The order of the low levels of BeHeH⁵⁺ (isosceles triangle with apex angle 90°, R = 2 bohr)

Two electrons move in the continuum around fixed nuclei: He and H are each a distance R from Be, at an angle of 90°, where R = 2. In atomic units Ĥ = h₁ + h₂ + 1/r₁₂, with h = −∇²/2 − 2/r_He − 4/r_Be − 1/r_H. Energies omit the nuclear repulsion, 4/2 + 8/2 + 2/2.828 ≈ 6.707. The point group is Cs, with He at (1.46, 0, 0), Be at (−0.50, −0.39, 0) and H at (−0.90, 1.57, 0). Levels are numbered 1¹A′, 2¹A′, … in each sector. How much of their order can be proved?

Bounds are rounded outwards (lower ones down, upper ones up). Gaps come from the printed numbers.

The states of h below −1.32 are counted by the eigenvalues above 1 of its Birman–Schwinger kernel. Expanding that in 1950 Sturmians, with a bound on the rest, shows that eigenvalue number 26 is at most 0.98, so there are only 25: 17×a′ + 8×a″. Gaussian orbitals |i⟩ approximate those, and 7×a′ + 2×a″ more allow for correlation. Bounds on their residuals prove h ≥ Σ eᵢ|i⟩⟨i| − 1.32(1 − P), where P projects on all 34. These are the main ones used below, with their radius about the centre of charge, their mean inverse distance from each kind of centre (which shows where they sit) and their e:

orbital | √⟨r²⟩ | ⟨1/r_He⟩ | ⟨1/r_Be⟩ | ⟨1/r_H⟩ | e
1a′ | 0.764 | 0.50 | 4.00 | 0.50 | −9.505
2a′ | 1.42 | 1.78 | 0.66 | 0.40 | −4.525
3a′ | 1.41 | 0.53 | 0.93 | 0.87 | −3.665
1a″ | 1.36 | 0.50 | 1.03 | 0.47 | −3.419
4a′ | 1.4 | 1.02 | 0.99 | 0.43 | −3.255
5a′ | 1.8 | 0.43 | 1.04 | 0.42 | −3.173

Without repulsion a configuration has its bare energy, the sum of its e. A state with an electron outside P is only known to lie above −9.505 − 1.32 = −10.825, a ceiling on every bound from these orbitals. Bazley's projection restores part of the repulsion: by Cauchy–Schwarz, 1/r₁₂ is at least the operator that is (Q r₁₂ Q)⁻¹ on a set Q of configurations and 0 elsewhere, so that replacement lowers every level. Here Q holds all 1156 products, and the true Ĥ in the same space gives upper bounds (28 s). Each gap is relative to the level's distance below the one-electron ion at −9.503.

level | leading configuration (uncertified) | its bare energy | lower | upper | gap
1¹A′ | (1a′)² 98% | −9.505 − 9.505 = −19.010 | −16.884 | −16.649 | 3.3%
1³A′ | 1a′ 2a′ 98% | −9.505 − 4.525 = −14.030 | −13.445 | −13.426 | 0.48%
2¹A′ | 1a′ 2a′ 97% | −9.505 − 4.525 = −14.030 | −13.425 | −13.400 | 0.64%
2³A′ | 1a′ 3a′ 94% | −9.505 − 3.665 = −13.170 | −12.421 | −12.401 | 0.69%
3¹A′ | 1a′ 3a′ 91% | −9.505 − 3.665 = −13.170 | −12.367 | −12.328 | 1.4%
1³A″ | 1a′ 1a″ 95% | −9.505 − 3.419 = −12.924 | −12.086 | −12.061 | 0.98%
1¹A″ | 1a′ 1a″ 90% | −9.505 − 3.419 = −12.924 | −12.029 | −11.985 | 1.8%
3³A′ | 1a′ 4a′ 69% | −9.505 − 3.255 = −12.760 | −11.968 | −11.938 | 1.2%
4³A′ | 1a′ 5a′ 68% | −9.505 − 3.173 = −12.678 | −11.881 | −11.856 | 1.1%
4¹A′ | 1a′ 4a′ 78% | −9.505 − 3.255 = −12.760 | −11.881 | −11.814 | 2.9%
5¹A′ | 1a′ 5a′ 75% | −9.505 − 3.173 = −12.678 | −11.811 | −11.761 | 2.2%

The same calculation puts every other level at −11.415 or above, so exactly 6·1 + 5·3 = 21 states lie lower, counting each level's spin and spatial degeneracy. The proved order is 1¹A′ < 1³A′ < 2¹A′ < 2³A′ < 3¹A′ < 1³A″ < 1¹A″ < 3³A′ < {4³A′, 4¹A′} < 5¹A′, with overlapping enclosures in braces.

Separate Temple–Lehmann bounds with correlated Gaussians narrow 1¹A′ to [−16.6647756, −16.6647454], 1³A′ to [−13.427664, −13.427484], 2¹A′ to [−13.40222, −13.40176] and 1³A″ to [−12.06830, −12.06604].

Where one configuration makes up at least half of both a triplet and a singlet of the same symmetry, the best of these enclosures test Hund's rule. The means are those of the pure configuration in each spin:

configuration | levels | ⟨r₁₂⟩ | ⟨1/r₁₂⟩ | singlet − triplet | lower level
1a′ 2a′ | 1³A′, 2¹A′ | 1.83, 1.82 | 0.617, 0.663 | [0.025264, 0.025904] | triplet
1a′ 3a′ | 2³A′, 3¹A′ | 1.46, 1.41 | 0.827, 0.949 | [0.034, 0.093] | triplet
1a′ 1a″ | 1³A″, 1¹A″ | 1.30, 1.23 | 0.924, 1.07 | [0.03704, 0.08330] | triplet
1a′ 4a′ | 3³A′, 4¹A′ | 1.49, 1.43 | 0.862, 1.01 | [0.057, 0.154] | triplet
1a′ 5a′ | 4³A′, 5¹A′ | 1.42, 1.38 | 0.839, 1.01 | [0.045, 0.120] | triplet